Seven impenetrable particles of unequal masses

Point particles of masses 1, 1, 3, 3, 4, 1 and 3 keep that order in a hard box of length 1. H = −Σ(1/mᵢ)∂ᵢ², and ψ vanishes at every contact, so this is a billiard in a 7-simplex. Bound its ground energy E, in units of π².

Bounds are rounded outwards (lower ones down, upper ones up). Percentages come from the printed bounds.

Equal masses m are free fermions with E = 140/m, and adding mass lowers E, so 35 ≤ E ≤ 140.

Let s₀, …, s₇ be the gaps. Their product φ is positive, and its local energy Hφ/φ, whose minimum is a lower bound (Barta), is 2/(s₀s₁) + 2/(s₁s₂) + 2/(3s₂s₃) + 2/(3s₃s₄) + 1/(2s₄s₅) + 2/(s₅s₆) + 2/(3s₆s₇). Apply AM–GM with the weights (8, 6, 4, 5, 3, 7, 5)/38. The resulting monomial is least at s = (8, 14, 10, 9, 8, 10, 12, 5)/76, so π²E ≥ 8×38³/(5⁵·6⁶·7⁷·8²⁴·9⁹·10²⁰·12¹⁹·14¹⁴·15¹⁰)^(1/38), or E ≥ 48.26.

Dropping the kinetic energy of every (k + 1)-th particle turns it into a wall that may stand anywhere. A block between walls costs e/length², and by Hölder the blocks together cost at least (Σ∛e)³. Unequal blocks are triangles and tetrahedra, certified by finite elements. Their e and all cube roots are rounded down.

k | frozen particles | blocks' masses and e | cost
1 | 1, 3, 5, 7 | (1) 1; (3) 1/3; (1) 1 | (1 + 0.693 + 1)³ ≥ 19.53
1 | 2, 4, 6 | (1) 1; (3) 1/3; (4) 1/4; (3) 1/3 | (1 + 0.693 + 0.629 + 0.693)³ ≥ 27.40
2 | 1, 4, 7 | (1, 3) 3.111; (4, 1) 2.812 | (1.459 + 1.411)³ ≥ 23.63
2 | 2, 5 | (1) 1; (3, 3) 5/3; (1, 3) 3.111 | (1 + 1.185 + 1.459)³ ≥ 48.38
2 | 3, 6 | (1, 1) 5; (3, 4) 1.450; (3) 1/3 | (1.709 + 1.131 + 0.693)³ ≥ 44.09
3 | 1, 5 | (1, 3, 3) 7.330; (1, 3) 3.111 | (1.942 + 1.459)³ ≥ 39.33
3 | 2, 6 | (1) 1; (3, 3, 4) 4.237; (3) 1/3 | (1 + 1.618 + 0.693)³ ≥ 36.29
3 | 3, 7 | (1, 1) 5; (3, 4, 1) 6.896 | (1.709 + 1.903)³ ≥ 47.12
3 | 4 | (1, 1, 3) 10.12; (4, 1, 3) 6.515 | (2.163 + 1.867)³ ≥ 65.45

Each particle moves in k of its k + 1 rows, so E ≥ 19.53 + 27.40 ≥ 46.93, E ≥ (23.63 + 48.38 + 44.09)/2 ≥ 58.05 and E ≥ (39.33 + 36.29 + 47.12 + 65.45)/3 ≥ 62.73. From above, try Πsᵃ, with a power a for each gap.

gap | adjacent Σ1/m | a | Σ(1/m)/(2a − 1) | mean s
s₀ | 1 | 3/2 | 1/2 | 4/30.5 = 0.131
s₁ | 1 + 1 = 2 | 7/4 | 4/5 | 4.5/30.5 = 0.148
s₂ | 1 + 1/3 = 4/3 | 3/2 | 2/3 | 4/30.5 = 0.131
s₃ | 1/3 + 1/3 = 2/3 | 5/4 | 4/9 | 3.5/30.5 = 0.115
s₄ | 1/3 + 1/4 = 7/12 | 5/4 | 7/18 | 3.5/30.5 = 0.115
s₅ | 1/4 + 1 = 5/4 | 3/2 | 5/8 | 4/30.5 = 0.131
s₆ | 1 + 1/3 = 4/3 | 3/2 | 2/3 | 4/30.5 = 0.131
s₇ | 1/3 | 1 | 1/3 | 3/30.5 = 0.098

With Σ(2a + 1) = 30.5 and the fourth column's sum, Dirichlet's integral gives π²E ≤ 29.5×28.5×(177/40)/4. A polynomial factor improves on it:

degree | terms | E ≤ | excess over 65.45 | time
0 | 1 | 94.24 | 44% | 6 ms
1 | 8 | 92.97 | 42% | 6 ms
2 | 36 | 85.60 | 31% | 10 ms
3 | 120 | 83.97 | 28% | 30 ms

So 65.45 ≤ E ≤ 83.97, where the lower bound is the cost of freezing particle 4, since each row is a bound by itself. The last trial state has the mean gaps (0.126, 0.159, 0.139, 0.111, 0.106, 0.134, 0.136, 0.089).